Contact wells on a network of wires

(a) A network has the vertices A, B, C, wires of lengths AB = 2 and BC = 1, and one infinite lead at A and one infinite lead at C. A continuous ψ on it has the energy ∫ψ′² − Σgᵢψ(i)², with g = (2, 3/2, 3/2) at the vertices. Enclose the lowest energy E₀.
(b) As in (a), with g = (2, 3/2, 2).
(c) As in (a), with g = (2, 3/2, 3).

Bounds are rounded outwards (lower ones down, upper ones up). Gaps and percentages come from the rounded numbers as printed.

(a) At fixed values v on the wells, the least ∫(ψ′² + κ²ψ²) is κv·Mv. A stretch of length L adds coth κL to M's diagonal at both ends and −1/sinh κL between them, and a half-line adds 1. So E₀ ≥ −κ² exactly when κM − diag g ≥ 0, and as no off-diagonal entry is positive it is enough that κ(Mv)ᵢ ≥ gᵢvᵢ for one positive v. Rational e^κ makes M rational.

κ = ln(7/2) gives (coth, 1/sinh) = (53/45, 28/45) for L = 1 and (2417/2385, 392/2385) for L = 2. With v = (1, 1, 1),
  (98/53) ln(7/2) ≥ 2, as (Mv)₁ = 4802/2385 − 392/2385 = 98/53
  (670/477) ln(7/2) ≥ 3/2, as (Mv)₂ = −392/2385 + 1742/795 − 28/45 = 670/477
  (14/9) ln(7/2) ≥ 3/2, as (Mv)₃ = −28/45 + 98/45 = 14/9
so E₀ ≥ −ln²(7/2) > −1.570.

κ = ln 3 gives (coth, 1/sinh) = (5/4, 3/4) for L = 1 and (41/40, 9/40) for L = 2. With v = (8, 7, 6),
  (117/8) ln 3 ≥ 16, as (Mv)₁ = 81/5 − 63/40 = 117/8
  (77/8) ln 3 ≥ 21/2, as (Mv)₂ = −9/5 + 637/40 − 9/2 = 77/8
  (33/4) ln 3 ≥ 9, as (Mv)₃ = −21/4 + 27/2 = 33/4
so E₀ ≥ −ln²3 > −1.207.

κ = ln(11/4) gives (coth, 1/sinh) = (137/105, 88/105) for L = 1 and (14897/14385, 3872/14385) for L = 2. Then v = (1, 1, 1) has Mv = (242/137, 2534/2055, 22/15), and κv·Mv = (242/137 + 2534/2055 + 22/15) ln(11/4) < 2 + 3/2 + 3/2 = Σgv². So E₀ ≤ −ln²(11/4) < −1.023.

So −1.207 ≤ E₀ ≤ −1.023, a gap of 15% of |E₀|. Numerically (uncertified) E₀ ≈ −1.1968. On the same scale the lower bounds −1.570 and −1.207 miss it by 31% and 0.85%, and the upper by 15%.

(b) κ = ln 4 gives (coth, 1/sinh) = (17/15, 8/15) for L = 1 and (257/255, 32/255) for L = 2. With v = (1, 1, 1),
  (32/17) ln 4 ≥ 2, as (Mv)₁ = 512/255 − 32/255 = 32/17
  (126/85) ln 4 ≥ 3/2, as (Mv)₂ = −32/255 + 182/85 − 8/15 = 126/85
  (8/5) ln 4 ≥ 2, as (Mv)₃ = −8/15 + 32/15 = 8/5
so E₀ ≥ −ln²4 > −1.922.

κ = ln(10/3) gives (coth, 1/sinh) = (109/91, 60/91) for L = 1 and (10081/9919, 1800/9919) for L = 2. With v = (3, 4, 5),
  (52800/9919) ln(10/3) ≥ 6, as (Mv)₁ = 60000/9919 − 7200/9919 = 52800/9919
  (49748/9919) ln(10/3) ≥ 6, as (Mv)₂ = −5400/9919 + 87848/9919 − 300/91 = 49748/9919
  (760/91) ln(10/3) ≥ 10, as (Mv)₃ = −240/91 + 1000/91 = 760/91
so E₀ ≥ −ln²(10/3) > −1.450.

κ = ln 3 gives (coth, 1/sinh) = (5/4, 3/4) for L = 1 and (41/40, 9/40) for L = 2. Then v = (0, 1, 1) has Mv = (−9/40, 61/40, 3/2), and κv·Mv = (61/40 + 3/2) ln 3 < 3/2 + 2 = Σgv². So E₀ ≤ −ln²3 < −1.206.

So −1.450 ≤ E₀ ≤ −1.206, a gap of 17% of |E₀|. Numerically (uncertified) E₀ ≈ −1.4170. On the same scale the lower bounds −1.922 and −1.450 miss it by 36% and 2.3%, and the upper by 15%.

(c) κ = ln 6 gives (coth, 1/sinh) = (37/35, 12/35) for L = 1 and (1297/1295, 72/1295) for L = 2. With v = (1, 1, 1),
  (72/37) ln 6 ≥ 2, as (Mv)₁ = 2592/1295 − 72/1295 = 72/37
  (430/259) ln 6 ≥ 3/2, as (Mv)₂ = −72/1295 + 2666/1295 − 12/35 = 430/259
  (12/7) ln 6 ≥ 3, as (Mv)₃ = −12/35 + 72/35 = 12/7
so E₀ ≥ −ln²6 > −3.22.

κ = ln 5 gives (coth, 1/sinh) = (13/12, 5/12) for L = 1 and (313/312, 25/312) for L = 2. With v = (1, 1, 2),
  (25/13) ln 5 ≥ 2, as (Mv)₁ = 625/312 − 25/312 = 25/13
  (61/52) ln 5 ≥ 3/2, as (Mv)₂ = −25/312 + 217/104 − 5/6 = 61/52
  (15/4) ln 5 ≥ 6, as (Mv)₃ = −5/12 + 25/6 = 15/4
so E₀ ≥ −ln²5 > −2.60.

κ = ln(9/2) gives (coth, 1/sinh) = (85/77, 36/77) for L = 1 and (6577/6545, 648/6545) for L = 2. Then v = (0, 1, 2) has Mv = (−648/6545, 7682/6545, 288/77), and κv·Mv = (7682/6545 + 576/77) ln(9/2) < 3/2 + 12 = Σgv². So E₀ ≤ −ln²(9/2) < −2.26.

So −2.60 ≤ E₀ ≤ −2.26, a gap of 14% of |E₀|. Numerically (uncertified) E₀ ≈ −2.439. On the same scale the lower bounds −3.22 and −2.60 miss it by 32% and 6.6%, and the upper by 7.3%.